Two-electron density-matrix bounds for the cyanate ion (NCO⁻) with C–N at 2.4 Å, (12e, 10o)

The model geometry is linear, with these bond lengths in Å: C–O 1.22; C–N 1.19. From there C–N is set to 2.4 Å, the pieces moving rigidly. H is the Coulomb Hamiltonian of 12 electrons in the 10 natural orbitals of a ¹A₁ CASSCF/cc-pVDZ solution, with 5 inner orbitals (5 a₁) kept full. This finite model is defined by its integrals in double precision, and its lower bounds say nothing about the continuum.

Orbitals (C2v labels; main atomic weights):
1 (a₁): σ(C–O); O 2p 48%, C 2s 47%
2 (a₁): σ(C–O, C–N); C 2p 43%, C 2s 31%
3 (b₁), 4 (b₂): π(C–O); O 2p 74%, C 2p 25%
5 (b₁), 6 (b₂): N 2pπ
7 (a₁): N 2pσ
8 (b₁), 9 (b₂): π*(C–O); C 2p 68%, O 2p 23%
10 (a₁): σ*(C–O); C 2p 42%, O 2p 19%, O 2s 14%, non-valence 10%

The determinant Φ with occupations |2222220000⟩ lies at −166.9100 hartree. E is H's lowest singlet eigenvalue, in millihartree (mEh) from there, and −E will be called the correlation energy. How closely does each positivity condition bound E, and what does it forbid?

Energy bounds are rounded outwards (lower ones down, upper ones up). The gaps and percentages that follow come from the printed numbers, and are rounded down where marked ≥.

⟨H⟩ is linear in the one- and two-electron density matrices (the moments), so its minimum under conditions that every state obeys is a lower bound, here certified in interval arithmetic. The minimizing moments are called the optimum. With annihilators a, occupations n = a†a and their total N, ⟨B†B⟩ ≥ 0 for any linear combination B of monomials aa (D), a†a† (Q) or a†a (G). For aaa (T1) or a†aa (T2), the three-electron terms cancel in ⟨B†B + BB†⟩ ≥ 0. The moments are spin-invariant, and obey the sum rules ⟨X(N − 12)⟩ = ⟨XS_z⟩ = 0 for X = 1 or a†a. So the 12 electrons form 21 singlet and 45 triplet pairs, and the 8 holes 10 and 18. The 755 distinct moments fill blocks of these sizes.
operators | A₁ | A₂ | B₁ | B₂
D, Q, spin 0 | 22 | 9 | 12 | 12
D, Q, spin 1 | 12 | 9 | 12 | 12
G, spin 0 | 34 | 18 | 24 | 24
G, spin 1 | 34 | 18 | 24 | 24
T1, spin 1/2 | 92 | 72 | 83 | 83
T1, spin 3/2 | 28 | 36 | 28 | 28
T2, spin 1/2 | 280 | 216 | 252 | 252
T2, spin 3/2 | 120 | 108 | 111 | 111

H couples Φ by V = 30 mEh to a function with occupations |2222202000⟩ that lies Δ = 45 above it, so those two alone reach about Δ/2 − √(V² + Δ²/4) = −15. Full CI (3,588 ¹A₁ functions) gives a state Ψ with the leading weights |2222220000⟩ 0.772, |2222202000⟩ 0.073, |2222022000⟩ 0.073, |2211220110⟩ 0.013, |2202220200⟩ 0.0086, |2220220020⟩ 0.0086 and occupations 1.981, 1.965, 1.951, 1.951, 1.834, 1.834, 0.330, 0.065, 0.065, 0.025. Another singlet lies only about 15 mEh higher, so an optimum may resemble a mixture of states more than Ψ. Ψ proves E ≤ −163.70 and is numerically exact, so a lower bound's gap to that is its own slack. Among cheaper upper bounds, CISD (97 functions) gives −139, CISDT (473 functions) gives −145.0 and CISDTQ (1,435 functions) gives −161.2.

In the ladder, Pauli caps each spin orbital at one electron. An eigenvalue is the least value of a condition's mean square over B with coefficients of norm 1, and the last column has those below −10⁻⁵ of the next two conditions, at each optimum.
conditions | E ≥ | gap | gap over −E | seconds | eigenvalues
D | −15173 | 15009.3 | 9169% | 0.4 | Q −5.0, G −30
D+Pauli | −12666 | 12502.3 | 7637% | 0.3 | Q −1.0, G −10
DQ | −2369 | 2205.3 | 1347% | 0.4 | G −2.3, T1 −0.50
DG | −245.0 | 81.3 | 50% | 0.7 | Q −0.24, T1 −0.24
DQG | −200.2 | 36.5 | 22% | 0.8 | T1 −0.021, T2 −0.036
DQG+T1 | −185.6 | 21.9 | 13% | 1.8 | T2 −0.019
DQG+T2 | −169.29 | 5.59 | 3.4% | 11 | T1 −0.0034
DQG+T1+T2 | −168.21 | 4.51 | 2.8% | 11 | –

D alone lets orbital 7 [N 2pσ] hold 5.63 electrons, and Pauli closes 17% of the D gap.

The D+Pauli optimum violates Q, for example on orbital 6 [N 2pπ]. For B = a†₆↑a†₆↓, B†B = (1−n₆↑)(1−n₆↓) = 1 − n₆↑ − n₆↓ + n₆↑n₆↓ has the mean 0.079 in Ψ, but −0.977 in that optimum. In all, Q closes 82% of the D+Pauli gap. Imposing this inequality alone gives E ≥ −12204, or 4.5% of the gain from Q.

The DQ optimum violates G, for example on orbitals 5 [N 2pπ] and 9 [π*(C–O)]. For B = a†₉↑a₅↓, B†B = n₅↓(1−n₉↑) = n₅↓ − n₅↓n₉↑ has the mean 0.887 in Ψ, but −0.418 in that optimum. In all, G closes 98% of the DQ gap. Imposing this inequality alone gains next to nothing. All of G on these 2 orbitals gains next to nothing.

The DG optimum violates Q, for example on orbitals 5, 6 [N 2pπ] and 7 [N 2pσ]. Take B₁ = a†₇↑a†₇↓, B₂ = a†₅↑a†₅↓ and B₃ = a†₆↑a†₆↓.
rounded mean of | Ψ | DG
B₁†B₁ = (1−n₇↑)(1−n₇↓) = 1 − n₇↑ − n₇↓ + n₇↑n₇↓ | 0.827 | 0.634
B₂†B₂ = (1−n₅↑)(1−n₅↓) = 1 − n₅↑ − n₅↓ + n₅↑n₅↓ | 0.079 | 0.062
B₃†B₃ = (1−n₆↑)(1−n₆↓) = 1 − n₆↑ − n₆↓ + n₆↑n₆↓ | 0.079 | 0.062
B₁†B₂ = a₇↓a₇↑a†₅↑a†₅↓ = a†₅↑a†₅↓a₇↓a₇↑ | −0.254 | −0.277
B₁†B₃ = a₇↓a₇↑a†₆↑a†₆↓ = a†₆↑a†₆↓a₇↓a₇↑ | −0.254 | −0.277
B₂†B₃ = a₅↓a₅↑a†₆↑a†₆↓ = a†₆↑a†₆↓a₅↓a₅↑ | 0.078 | −0.117
For B = B₁ + B₂ + B₃, the last column gives ⟨B†B⟩ = 0.634 + 0.062 + 0.062 − 2×0.277 − 2×0.277 − 2×0.117 = −0.584, against 0.125 in Ψ. In all, Q closes 55% of the DG gap. Imposing this 3×3 block alone gives E ≥ −234.2, or 24% of the gain from Q. All of Q on these 3 orbitals gives E ≥ −233.6, or 25% of that gain.

The DQG optimum violates T1, for example on orbitals 3 [π(C–O)], 5 [N 2pπ] and 8 [π*(C–O)]. For B = a₈↑a₅↑a₃↑ (braces are anticommutators), {B†, B} = n₃↑n₅↑n₈↑ + (1−n₃↑)(1−n₅↑)(1−n₈↑) = 1 − n₃↑ − n₅↑ − n₈↑ + n₃↑n₅↑ + n₃↑n₈↑ + n₅↑n₈↑ has the mean 0.004 in Ψ, but −0.009 in that optimum. In all, T1 closes 40% of the DQG gap. Imposing this inequality alone gains next to nothing. All of T1 on these 3 orbitals gives E ≥ −200.0, or 1.4% of the gain from T1.

The DQG optimum violates T2, for example on orbitals 3, 4 [π(C–O)], 6 [N 2pπ] and 8, 9 [π*(C–O)]. Take B₁ = a†₃↑a₆↑a₄↑ and B₂ = a†₈↑a₉↑a₆↑.
rounded mean of | Ψ | DQG
{B₁†, B₁} = (1−n₃↑)n₄↑n₆↑ + n₃↑(1−n₄↑)(1−n₆↑) = n₃↑ − n₃↑n₄↑ − n₃↑n₆↑ + n₄↑n₆↑ | 0.021 | 0.031
{B₂†, B₂} = n₆↑(1−n₈↑)n₉↑ + (1−n₆↑)n₈↑(1−n₉↑) | 0.024 | −0.001
{B₁†, B₂} = −[n₆↑ + (1−n₆↑)]a†₄↑a†₈↑a₉↑a₃↑ = −a†₄↑a†₈↑a₉↑a₃↑ | 0.018 | 0.023
The last column's −0.001 for B₂ is already impossible, and the cross term makes it worse. For B = B₁ − B₂, ⟨B†B + BB†⟩ = 0.031 − 0.001 − 2×0.023 = −0.016, against 0.009 in Ψ. In all, T2 closes 85% of the DQG gap. Imposing this 2×2 block alone gives E ≥ −200.0, or 0.6% of the gain from T2. All of T2 on these 5 orbitals gives E ≥ −198.2, or 6.5% of that gain.

T2 closes 79% of the DQG+T1 gap. Its eigenvalue −0.019 at that optimum belongs to B = 0.23 a†₅↑a₇↑a₃↑ − 0.23 a†₆↑a₇↑a₄↑ − 0.21 n₅↑a₇↑ − 0.21 n₆↑a₇↑ + 0.21 a†₅↓a₇↑a₃↓ + …

The optima's moments, here and above, are uncertified. In this selection, n with no arrow counts both spins, and S is an orbital's spin.
rounded mean of | Ψ | DQG+T1+T2 | DQG+T1 | DQG | DQ
n₁ | 1.981 | 1.980 | 1.976 | 1.969 | 1.534
n₂ | 1.965 | 1.959 | 1.948 | 1.936 | 1.348
n₃, n₄ | 1.951 | 1.948 | 1.940 | 1.934 | 1.604
n₅, n₆ | 1.834 | 1.811 | 1.794 | 1.756 | 1.024
n₇ | 0.330 | 0.343 | 0.373 | 0.422 | 1.015
n₈, n₉ | 0.065 | 0.087 | 0.104 | 0.132 | 1.148
n₁₀ | 0.025 | 0.026 | 0.029 | 0.029 | 0.551
a†₇↑a†₇↓a₆↓a₆↑ | −0.254 | −0.249 | −0.240 | −0.232 | 0.004
a†₈↑a†₈↓a₃↓a₃↑ | −0.102 | −0.103 | −0.117 | −0.116 | −0.006
a†₆↑a†₆↓a₅↓a₅↑ | 0.078 | 0.077 | 0.072 | 0.072 | 0.000
S₃·S₈ | −0.016 | −0.015 | −0.013 | −0.007 | −0.002
S₂·S₇ | −0.010 | −0.014 | −0.025 | −0.029 | −0.077

So −168.21 ≤ E ≤ −163.70. CISD provably holds at least 139/200.2 ≥ 69.4% of the correlation energy by DQG, and 139/168.21 ≥ 82.6% by DQG+T1+T2.